Weighted Anderson clusters for the spin-3/2 Heisenberg J₁–J₄ chain

Each site n ∈ ℤ has a spin Sₙ of length 3/2 (ħ = 1), and

H = Σₙ [−Sₙ·Sₙ₊₁ + 0.5 Sₙ·Sₙ₊₄].

Bound the ground-state energy per site, e, by sharing each coupling among its copies in a finite cluster, equally and then optimally.

Gaps come from the printed, rounded bounds.

If the translates of K add up to H, then e is at least K's lowest level. All bounds are verified and rounded outwards. On S₁…S₅, equal shares give

K = −(1/4) (S₁·S₂ + S₂·S₃ + S₃·S₄ + S₄·S₅) + (1/2) S₁·S₅.

The lowest sectors of K begin at −3.031 for total spin 5/2 (36 multiplets), −3.224 for 7/2 (30), −3.316 for 9/2 (20) and −3.043 for 11/2 (10). So e ≥ −3.316.

The lowest multiplet has ⟨S₁·S₂⟩ = 1.25, ⟨S₂·S₃⟩ = 2.00, ⟨S₃·S₄⟩ = 2.00 and ⟨S₄·S₅⟩ = 1.25. To first order, moving part of a negative coupling to a copy with a lower mean raises the level. Optimizing and rounding gives

K = −0.3 S₁·S₂ − 0.2 S₂·S₃ − 0.2 S₃·S₄ − 0.3 S₄·S₅ + 0.5 S₁·S₅.

The lowest sectors of K begin at −3.147 for total spin 5/2, −3.257 for 7/2, −3.2601 for 9/2 and −2.976 for 11/2. So e ≥ −3.261. This cluster's −3.259 in the table below uses the shares before rounding.

Matrix-product states of bond dimension χ give e ≤ −2.715 (χ = 2), −2.782 (χ = 4), −2.827 (χ = 8), −2.886 (χ = 16), −2.906 (χ = 32) and −2.913 (χ = 48). The table has each cluster's lower bound with equal shares, that level's total spin, and the bound with optimized shares. A gap is the distance to −2.913 as a fraction of |e| ≈ 2.913.

cluster | states | equal shares | total spin | gap | optimized | gap | time
S₁…S₅ | 1024 | −3.316 | 9/2 | 14% | −3.259 | 12% | 0.04 s
S₁…S₆ | 4096 | −3.231 | 3 | 11% | −3.201 | 9.9% | 0.2 s
S₁…S₇ | 16384 | −3.210 | 5/2 | 10% | −3.155 | 8.3% | 1 s

So −3.155 ≤ e ≤ −2.913. The lower bound comes from the row S₁…S₇, whose shares are listed below. On S₁…S₆ optimizing gains 0.030. With the rest kept equal, reweighting Sₙ·Sₙ₊₁ alone recovers over 99.9% of the unrounded gain; Sₙ·Sₙ₊₄ alone, under 0.1%.

On S₁…S₇, the rounded shares below, listed from left to right, prove e ≥ −3.155. At the optimum, some state of the lowest level gives all copies of a term one mean. The means are uncertified.

term | copies' means at equal shares | new shares | common mean at the optimum | trial state
Sₙ·Sₙ₊₁ | 1.99, 1.86, 1.27, 1.27, 1.86, 1.99 | −0.09, −0.17, −0.24, −0.24, −0.17, −0.09 | 1.641 | 1.701
Sₙ·Sₙ₊₄ | −3.00, −3.01, −3.00 | 0.16, 0.18, 0.16 | −3.028 | −2.425

With coupling J on Sₙ·Sₙ₊₄, the cluster S₁…S₅ has these rounded best shares. The upper bounds use χ ≤ 16.

J | equal-share bound | shares of Sₙ·Sₙ₊₁ | e ≥ | e ≤
0.25 | −2.503 | −0.28, −0.22, −0.22, −0.28 | −2.497 | −2.306
0.75 | −4.181 | −0.3, −0.2, −0.2, −0.3 | −4.092 | −3.482
1 | −5.071 | −0.3, −0.2, −0.2, −0.3 | −4.952 | −4.122
1.5 | −6.890 | −0.35, −0.15, −0.15, −0.35 | −6.697 | −5.414